# Decoupling the two spins with squares of Cholesky vectors: one N–N σ bond and two lone pairs of hydrazine with the three bonds at N2 in one plane

Hydrazine (H₄N₂, SMILES NN, with its heavy atoms numbered from the left), with the three bonds at N2 in one plane. Bond lengths in Å: N1–N2 1.43. We keep 6 electrons in 4 localized RHF/6-31G* orbitals, and freeze the other 12. Filled in the mean field: 1 = σ(N1–N2), 2 = sp(N1), 3 = p(N2). Empty: 4 = σ*(N1–N2). The exchange integrals (pq|pq) listed below are rounded up, to keep the repulsion positive.

H = Σ h_pq E_pq + ½ Σ (pq|rs) (E_pq E_rs − δ_qr E_ps), where E_pq = a†_p↑ a_q↑ + a†_p↓ a_q↓. It is defined by these rounded integrals, in units of 5 millihartree, with h_pq = h_qp and (pq|rs) = (qp|rs) = (rs|pq). Any others are zero.
h11 = −715, h22 = −558, h33 = −533, h44 = −536, h12 = −30, h13 = 2, h14 = 1, h23 = 4, h24 = −24, h34 = −1
(11|11) = 150, (11|22) = 100, (11|33) = 105, (11|44) = 140, (22|22) = 145, (22|33) = 62, (22|44) = 106, (33|33) = 130, (33|44) = 105, (44|44) = 142
(12|12) = 6, (13|13) = 8, (14|14) = 38, (23|23) = 1, (24|24) = 7, (34|34) = 6
(11|12) = 3, (11|14) = −2, (11|23) = −1, (11|24) = 7, (22|12) = 6, (22|13) = −1, (22|14) = 27, (22|24) = 2, (33|14) = −27, (33|24) = 5, (44|12) = 3, (44|14) = 1, (44|24) = 5
(12|14) = 2, (12|24) = 5, (13|34) = −6, (14|24) = −1

Proved bounds are rounded outwards, and the gaps between them come from the printed numbers. Means, estimates and other approximate numbers below are rounded one at a time, so a list of them can miss its exact total in the last digit, and one that shows as zero may just be small. The bounds and gains that are used to compare choices come from unrounded coefficients, so a proof with rounded ones can differ from them. Choices that are combined are tuned again together, so their gains do not simply add.

The aim is to bound the lowest energy E of 6 electrons from below. Every level has a state with three electrons of each spin. One spin then has 4 states, against 16 for both together. So the plan is to pay for the repulsion between opposite spins with squares, and to solve what is left for each spin exactly.

## A trial state

H is small enough to diagonalize numerically, so we use the ground state and its energy to choose a short trial state, allowing up to seven configurations and 26 determinants in all. For an upper bound, mix these configurations, where |2220⟩ means a†_1↑ a†_1↓ a†_2↑ a†_2↓ a†_3↑ a†_3↓ acting on the vacuum, and so on:
φ1 = |2220⟩
φ2 = |0222⟩
φ3 = |2022⟩
φ4 = |2202⟩
The determinant |2220⟩ has the energy −2·715 − 2·558 − 2·533 + 150 + 145 + 130 + 4·100 + 4·105 + 4·62 − 2·6 − 2·8 − 2·1 = −2149. By the Slater–Condon rules, the lower triangle of ⟨φi|H + 2149|φj⟩ is
φ1: 0
φ2: 38, 376
φ3: 7, 6, 299
φ4: 6, 8, 1, 250
Take ψ = 50 φ1 − 5 φ2 − φ3 − φ4. Then ⟨ψ|H + 2149|ψ⟩ = −10209 and ⟨ψ|ψ⟩ = 2527, so E ≤ −2149 − 10209/2527 ≤ −2153.03.

## The repulsion between the spins

For one spin, let δn1 be the occupation of orbital 1 less its value in φ1, let T12 = a†_1 a_2 + a†_2 a_1, and so on, and let X_pq be δn_p for p = q and T_pq for p < q. Then
H = −959 + H↑ + H↓ + C, with C = Σ (pq|rs) X_pq↑ X_rs↓.
Here H↑ has all the terms that act only on up electrons, along with the mean field of the down electrons in φ1, and likewise H↓. Eliminate δn4, since the δn add up to zero, and factorize C by Cholesky's method, each time taking the largest remaining diagonal element among the T that excite φ1. With the vectors rounded, and their weights lowered to keep the rest positive,
C = 37.8 L1↑ L1↓ + 6.9 L2↑ L2↓ + 5.9 L3↑ L3↓ + C′
L1 = T14 − 0.08 δn1 + 0.68 δn2 − 0.74 δn3 + 0.05 T12 − 0.03 T24
L2 = T24 + 0.27 δn1 − 0.32 δn2 − 0.12 δn3 + 0.73 T12 + 0.02 T14
L3 = T34 − T13
Exact elimination shows that the matrix of C′ is positive too, so C′ is a sum of more such terms.

## The plain squares

The square (L↑ + L↓)² shows that L↑ L↓ ≥ −½ L↑² − ½ L↓². Using this for every term cancels the repulsion within each spin too, and leaves each spin the one-electron operator
F = −620.5 − 106 δn1 − 23.5 δn2 − 11.5 δn3 + 69.5 δn4 − 16 T12 − 2 T14 + 2 T23 − 0.5 T24 − T34
Its lowest eigenvalue, rounded down and checked in exact arithmetic, gives Onsager's bound, E ≥ −959 − 2·620.54 = −2200.08, which is about 47.05 below the upper bound. In φ1, each T_ia from a filled to an empty orbital has ⟨T_ia²⟩ = 1, so these squares have the mean Σ (ia|ia) = 38 + 7 + 6 = 51.

## Squares that nearly vanish

Let A be the anti-Hermitian partner of L, with a†_i a_a − a†_a a_i in place of each such T_ia, and no other terms. Then L + A annihilates φ1. For any w > 0 and any y,
w |L↑ + y A↑ + L↓/4w|² = ½ L↑ L↓ + w |L↑ + y A↑|² + L↓²/16w,
where |B|² = B†B, and the same square with the spins exchanged pays for the other half. The plain square has w = ¼ and y = 0. With y near 1, a larger w lowers φ1 less, but lowers the state that L excites more. Suppose that L has the weight K, and that the state excited by its first T lies Δ above φ1 in F. If nothing else mattered, the best values would be w = √(Δ² + K²)/4K and y = Δ/√(Δ² + K²), and would raise the bound by K + Δ − √(Δ² + K²).

That estimate takes each vector alone, and ignores all other states and terms. The last column is what each really adds to those above it, with every w and y tuned (computed, not proved).

| vector | K | Δ | estimated w | estimated gain | computed gain |
| --- | --- | --- | --- | --- | --- |
| L1 | 37.8 | 175.5 | 1.2 | 33.78 | 33.49 |
| L2 | 6.9 | 93 | 3.4 | 6.64 | 4.92 |
| L3 | 5.9 | 81 | 3.4 | 5.69 | 6.12 |

Treat L1, L2 and L3, and keep the plain squares for the rest. Each spin is then left with the matrix F − Σ K (w |L + y A|² + L²/16w − ½ L²). Rounding can spoil the best w and y, so for a proof we tune them three times, with different safety margins, and keep the best rounded set.
Tuning gives (w, y) = (1, 0.97) for L1, (w, y) = (1.24, 0.97) for L2 and (w, y) = (1.27, 1) for L3. With one spin's occupations written in a row, the diagonal elements of its matrix are then about
1110: −598.2, 1101: −583.4, 1011: −571.1, 0111: −583.5
Its lowest eigenvector has a weight of about 1.00 on the mean field, and its lowest eigenvalue is at least −598.3. So E ≥ −959 − 2·598.3 = −2155.6.

The lower bound is at most 2.57 below the upper bound. Evaluating each nonnegative part in ψ shows where that slack lies.

| part | slack |
| --- | --- |
| the squares for L1 | 0.27 |
| the squares for L2 | 0.59 |
| the squares for L3 | 0.55 |
| the plain squares for the rest of C | 0.68 |
| each spin's matrix, above its lowest eigenvalue | 0.47 |
| rounding of the total and of the rows above | 0.01 |

We also tried measuring each X in the squares from a new centre, found by a numerical search. A proof with the new centres raises the bound by only about 0.08, so keep the simpler one.

## Result

So −2155.60 ≤ E ≤ −2153.03 is proved for this Hamiltonian. The window is 2.57 wide (about 13 millihartree), against the 4.03 by which the upper bound lies below the mean-field determinant. Diagonalizing in floating point gives E ≈ −2153.13, which isn't part of the proof.

# The same method for 6 electrons in 5 orbitals of [Cl···H···SH]⁻ with H1 1.32 Å from Cl and 2.03 Å from S

The reacting complex [Cl···H···SH]⁻, with H1 1.32 Å from Cl and 2.03 Å from S, in a straight line. It lies in the xy plane. Bond lengths in Å: S–H4 1.33. We keep 6 electrons in 5 localized RHF/def2-SVP orbitals, and freeze the other 30. Filled in the mean field: 1 = σ(S–H4), 2 = p(S), 3 = pz(S). Empty: 4 = σ*(S–H4), 5 = σ*(H1–Cl). The exchange integrals (pq|pq) listed below are rounded up, to keep the repulsion positive.

H = Σ h_pq E_pq + ½ Σ (pq|rs) (E_pq E_rs − δ_qr E_ps), where E_pq = a†_p↑ a_q↑ + a†_p↓ a_q↓. It is defined by these rounded integrals, in millihartree, with h_pq = h_qp and (pq|rs) = (qp|rs) = (rs|pq). Any others are zero.
h11 = −2530, h22 = −2053, h33 = −2072, h44 = −1780, h55 = −857, h12 = 1, h14 = −171, h15 = 24, h24 = −5, h25 = −240, h45 = 6
(11|11) = 624, (11|22) = 373, (11|33) = 384, (11|44) = 539, (11|55) = 228, (22|22) = 438, (22|33) = 396, (22|44) = 374, (22|55) = 292, (33|33) = 458, (33|44) = 384, (33|55) = 243, (44|44) = 520, (44|55) = 229, (55|55) = 552
(12|12) = 24, (13|13) = 26, (14|14) = 128, (15|15) = 4, (23|23) = 25, (24|24) = 20, (25|25) = 44, (34|34) = 21, (35|35) = 5, (45|45) = 4
(11|12) = −1, (11|14) = −50, (11|15) = −8, (11|24) = 5, (11|25) = 50, (11|45) = −6, (22|14) = 63, (22|15) = −3, (22|24) = −1, (22|25) = 47, (33|12) = 1, (33|14) = 66, (33|15) = −4, (33|25) = 53, (33|45) = −1, (44|12) = −1, (44|14) = −44, (44|15) = −5, (44|24) = 3, (44|25) = 50, (44|45) = −3, (55|12) = −13, (55|14) = 24, (55|15) = −8, (55|24) = −8, (55|25) = −76, (55|45) = −2
(12|14) = 2, (12|15) = 7, (12|24) = 17, (12|25) = 5, (12|45) = 6, (13|23) = 1, (13|34) = 19, (13|35) = −3, (14|15) = −2, (14|24) = −1, (14|25) = 16, (15|24) = 6, (15|25) = 1, (15|45) = 3, (23|34) = 1, (23|35) = 7, (24|25) = 3, (24|45) = 6, (34|35) = −2

The aim is to bound the lowest energy E of 6 electrons from below. Every level has a state with three electrons of each spin. One spin then has 10 states, against 100 for both together.

## A trial state

H is small enough to diagonalize numerically, so we use the ground state and its energy to choose a short trial state, allowing up to seven configurations and 26 determinants in all. For an upper bound, mix these configurations, where |↑↓2↑↓⟩ means a†_1↑ a†_2↓ a†_3↑ a†_3↓ a†_4↑ a†_5↓ acting on the vacuum, and so on:
φ1 = |22200⟩
φ2 = |02220⟩
φ3 = |20202⟩
φ4 = |↑↑2↓↓⟩ + |↑↓2↑↓⟩ − 2|↑↓2↓↑⟩ − 2|↓↑2↑↓⟩ + |↓↑2↓↑⟩ + |↓↓2↑↑⟩
φ5 = |22020⟩
The determinant |22200⟩ has the energy −2·2530 − 2·2053 − 2·2072 + 624 + 438 + 458 + 4·373 + 4·384 + 4·396 − 2·24 − 2·26 − 2·25 = −7328. By the Slater–Condon rules, the lower triangle of ⟨φi|H + 7328|φj⟩ is
φ1: 0
φ2: 128, 1418
φ3: 44, 0, 1394
φ4: −96, −60, −60, 15240
φ5: 21, 26, 0, 0, 984
Take ψ = 200 φ1 − 18 φ2 − 6 φ3 + φ4 − 4 φ5. Then ⟨ψ|H + 7328|ψ⟩ = −551976 and ⟨ψ|ψ⟩ = 40388, so E ≤ −7328 − 551976/40388 ≤ −7341.6.

## The repulsion between the spins

For one spin, let δn1 be the occupation of orbital 1 less its value in φ1, let T12 = a†_1 a_2 + a†_2 a_1, and so on, and let X_pq be δn_p for p = q and T_pq for p < q. Then
H = −3826 + H↑ + H↓ + C, with C = Σ (pq|rs) X_pq↑ X_rs↓.
Eliminate δn5, since the δn add up to zero, and factorize C by Cholesky's method, each time taking the largest remaining diagonal element among the T that excite φ1. With the vectors rounded, and their weights lowered to keep the rest positive,
C = 126 L1↑ L1↓ + 41 L2↑ L2↓ + 20 L3↑ L3↓ + 19 L4↑ L4↓ + 4 L5↑ L5↓ + 2 L6↑ L6↓ + C′
L1 = T14 − 0.58 δn1 + 0.3 δn2 + 0.33 δn3 − 0.53 δn4 + 0.02 T12 − 0.02 T15 − 0.01 T24 + 0.13 T25
L2 = T25 + 3.24 δn1 + 2.82 δn2 + 2.95 δn3 + 3.22 δn4 + 0.11 T12 − 0.01 T14 + 0.03 T15 + 0.08 T24
L3 = T34 + 0.9 T13 + 0.05 T23 − 0.1 T35
L4 = T24 + 0.08 δn1 − 0.09 δn2 − 0.06 δn3 − 0.01 δn4 + 0.84 T12 + 0.01 T14 + 0.3 T15 − 0.01 T25 + 0.3 T45
L5 = T35 − 0.25 T13 + 1.48 T23
L6 = T15 − 2.68 δn1 + 1.27 δn2 + 0.7 δn3 − 1.02 δn4 + 0.97 T12 + 0.22 T14 + 0.08 T24 + 0.07 T25 + 0.59 T45
Exact elimination shows that the matrix of C′ is positive too, so C′ is a sum of more such terms.

## The plain squares

The square (L↑ + L↓)² shows that L↑ L↓ ≥ −½ L↑² − ½ L↓². Using this for every term cancels the repulsion within each spin too, and leaves each spin the one-electron operator
F = −1862 − 171 δn1 + 85.5 δn2 + 136.5 δn3 + 467.5 δn4 + 364.5 δn5 + T12 + 14.5 T14 + T15 + 0.5 T24 + 64.5 T25 − 5 T45
Its lowest eigenvalue, rounded down and checked in exact arithmetic, gives Onsager's bound, E ≥ −3826 − 2·1876.6 = −7579.2, which is about 237.6 below the upper bound. In φ1, each T_ia from a filled to an empty orbital has ⟨T_ia²⟩ = 1, so these squares have the mean Σ (ia|ia) = 128 + 4 + 20 + 44 + 21 + 5 = 222.

## Squares that nearly vanish

The last column is what each really adds to those above it, with every w and y tuned (computed, not proved).

| vector | K | Δ | estimated w | estimated gain | computed gain |
| --- | --- | --- | --- | --- | --- |
| L1 | 126 | 638.5 | 1.3 | 113.7 | 104.8 |
| L2 | 41 | 279 | 1.7 | 38.0 | 62.8 |
| L3 | 20 | 331 | 4.1 | 19.4 | 22.0 |
| L4 | 19 | 382 | 5.0 | 18.5 | 19.4 |
| L5 | 4 | 228 | 14.3 | 4.0 | 4.1 |
| L6 | 2 | 535.5 | 66.9 | 2.0 | 1.7 |

Treat L1, L2, L3, L4, L5 and L6, and keep the plain squares for the rest.
Tuning gives (w, y) = (1.05, 0.96) for L1, (w, y) = (0.62, 1.16) for L2, (w, y) = (1.27, 1.03) for L3, (w, y) = (1.21, 1.06) for L4, (w, y) = (1.21, 1.09) for L5 and (w, y) = (0.74, 1.02) for L6. With one spin's occupations written in a row, the lowest diagonal elements of its matrix are then about
11100: −1769, 11010: −1689, 01110: −1686, 11001: −1700, 10101: −1728, 10011: −1760, 01011: −1682, 00111: −1709
Its lowest eigenvector has a weight of about 1.00 on the mean field, and its lowest eigenvalue is at least −1769.4. So E ≥ −3826 − 2·1769.4 = −7364.8.

The lower bound is at most 23.2 below the upper bound.

| part | slack |
| --- | --- |
| the squares for L1 | 1.2 |
| the squares for L2 | 8.2 |
| the squares for L3 | 1.7 |
| the squares for L4 | 2.5 |
| the squares for L5 | 0.5 |
| the squares for L6 | 0.5 |
| the plain squares for the rest of C | 6.4 |
| each spin's matrix, above its lowest eigenvalue | 2.0 |
| rounding of the total and of the rows above | 0.2 |

We also tried measuring each X in the squares from a new centre, found by a numerical search. A proof with the new centres raises the bound by only about 1.8, so keep the simpler one.

## Result

So −7364.8 ≤ E ≤ −7341.6 is proved for this Hamiltonian. The window is 23.2 millihartree wide, against the 13.6 by which the upper bound lies below the mean-field determinant. Diagonalizing in floating point gives E ≈ −7342.1, which isn't part of the proof.